Counting the levels of BLi⁷⁺ under −0.78125 at R = 8

An electron in ℝ³ has H = −½Δ − 5/r_A − 3/r_B in atomic units, with A and B fixed 8 apart. How many states, not counting spin, lie below E = −0.78125?

Intervals for energies are rounded outwards (lower ends down, upper ends up). The percentage comes from the printed numbers.

The united atom, of charge 8, has n < 32/5 there, or 1 + 4 + 9 + 16 + 25 + 36 = 91 states. The classical phase space holds 65.1. None of this is a proof.

With ξ = (r_A+r_B)/8, η = (r_B−r_A)/8 and axial angular momentum ±m, 2r_Ar_B(H + 0.78125) splits into
X = −∂(ξ²−1)∂ + m²/(ξ²−1) + 25(ξ²−1) − 64ξ and Y = −∂(1−η²)∂ + m²/(1−η²) + 25(1−η²) − 16η.
Its positive prefactor keeps the number of negative directions, so each pair of eigenvalues with αᵢ + βⱼ < 0 is one level under −0.78125, whose united-atom name has l = j+m and n = i+l+1. On Laguerre and Legendre series X and Y are diagonal plus squares. Dropping all squares gives αᵢ ≥ 10(2i+m+1) − m²/4 − 98.56 and βⱼ ≥ l(l+1) − 16. Keeping the squares among the first N and L coefficients raises these floors, and setting the other coefficients to zero gives ceilings. That brackets the number of levels at each m:
N | L | m=0 | m=1 | m=2 | m=3 | m=4 | m≥5 | states | time
0 | 0 | 0–41 | 0–31 | 0–21 | 0–15 | 0–8 | 0–5 | 0–201 | 1 ms
2 | 3 | 6–37 | 6–26 | 4–18 | 2–9 | 1–4 | 0–1 | 32–153 | 10 ms
3 | 5 | 13–32 | 10–20 | 6–10 | 4 | 1 | 0 | 55–102 | 20 ms
4 | 7 | 18–25 | 12–15 | 6–7 | 4 | 1 | 0 | 64–79 | 20 ms
5 | 9 | 18 | 12 | 6 | 4 | 1 | 0 | 64 | 30 ms

Here are the eigenvalues, each certified to a unit in its last place, and the last β with which each α has a negative sum. All of them grow with m, so the first empty m ends the list.
m = 0: α = −62.1, −50.4, −33.4, −12.5, 11.5, …; β = −5.4, 13.8, 22.7, 27.5, 34.7, 43.9, 55.5, 69.3, …. −62.1 pairs up to 55.5 (1sσ to 7iσ); −50.4 pairs up to 43.9 (2sσ to 7hσ); −33.4 pairs up to 27.5 (3sσ to 6fσ); −12.5 pairs up to −5.4 (4sσ).
m = 1: α = −58.2, −43.1, −23.9, −1.4, …; β = 5.2, 22.1, 28.9, 35.0, 44.2, 55.8, 69.5, …. −58.2 pairs up to 55.8 (2pπ to 7iπ); −43.1 pairs up to 35.0 (3pπ to 6gπ); −23.9 pairs up to 22.1 (4pπ, 5dπ).
m = 2: α = −53.6, −35.8, −14.6, …; β = 16.0, 30.1, 36.5, 45.2, 56.5, …. −53.6 pairs up to 45.2 (3dδ to 6hδ); −35.8 pairs up to 30.1 (4dδ, 5fδ).
m = 3: α = −48.4, −28.4, −5.4, …; β = 26.9, 38.7, 46.8, 57.7, …. −48.4 pairs up to 46.8 (4fφ to 6hφ); −28.4 pairs up to 26.9 (5fφ).
m = 4: α = −42.8, −20.8, …; β = 38.1, 49.0, …. −42.8 pairs up to 38.1 (5gγ).
m = 5: α = −37.0, …; β = 50.1, …. No sum is negative.
That makes exactly 18 + 2×(12 + 6 + 4 + 1) = 64 states.

The last level in is 5fφ, in [−0.7987, −0.7986], and the first out is 6gδ, in [−0.7718, −0.7717]. Phase space was 1.7% too high.

At R = 16, X's last terms become 100(ξ²−1) − 128ξ, and Y's 100(1−η²) − 32η.
m = 0: α = −114.3, −83.4, −47.4, −7.3, 36.5, …; β = −11.4, 27.8, 49.2, 62.4, 80.5, 90.9, 103.2, 113.3, 127.7, …. −114.3 pairs up to 113.3 (1sσ to 8kσ); −83.4 pairs up to 80.5 (2sσ to 6gσ); −47.4 pairs up to 27.8 (3sσ, 4pσ); −7.3 pairs up to −11.4 (4sσ).
m = 1: α = −100.2, −66.6, −28.4, 13.7, …; β = 9.2, 46.3, 66.2, 78.2, 93.9, 102.5, …. −100.2 pairs up to 93.9 (2pπ to 6hπ); −66.6 pairs up to 66.2 (3pπ to 5fπ); −28.4 pairs up to 9.2 (4pπ).
m = 2: α = −85.7, −49.6, −9.3, …; β = 29.9, 64.7, 82.9, 93.5, …. −85.7 pairs up to 82.9 (3dδ to 5gδ); −49.6 pairs up to 29.9 (4dδ).
m = 3: α = −71.0, −32.5, …; β = 50.6, 82.9, …. −71.0 pairs up to 50.6 (4fφ).
m = 4: α = −55.9, …; β = 71.3, …. No sum is negative.
That makes exactly 16 + 2×(9 + 4 + 1) = 44 states. From R = 8, the list gains 8kσ but loses 5gγ, 5gφ, 5fφ, 5fδ, 5dπ, 5dσ, 6hφ, 6hδ, 6gπ, 6fσ, 7iπ and 7hσ.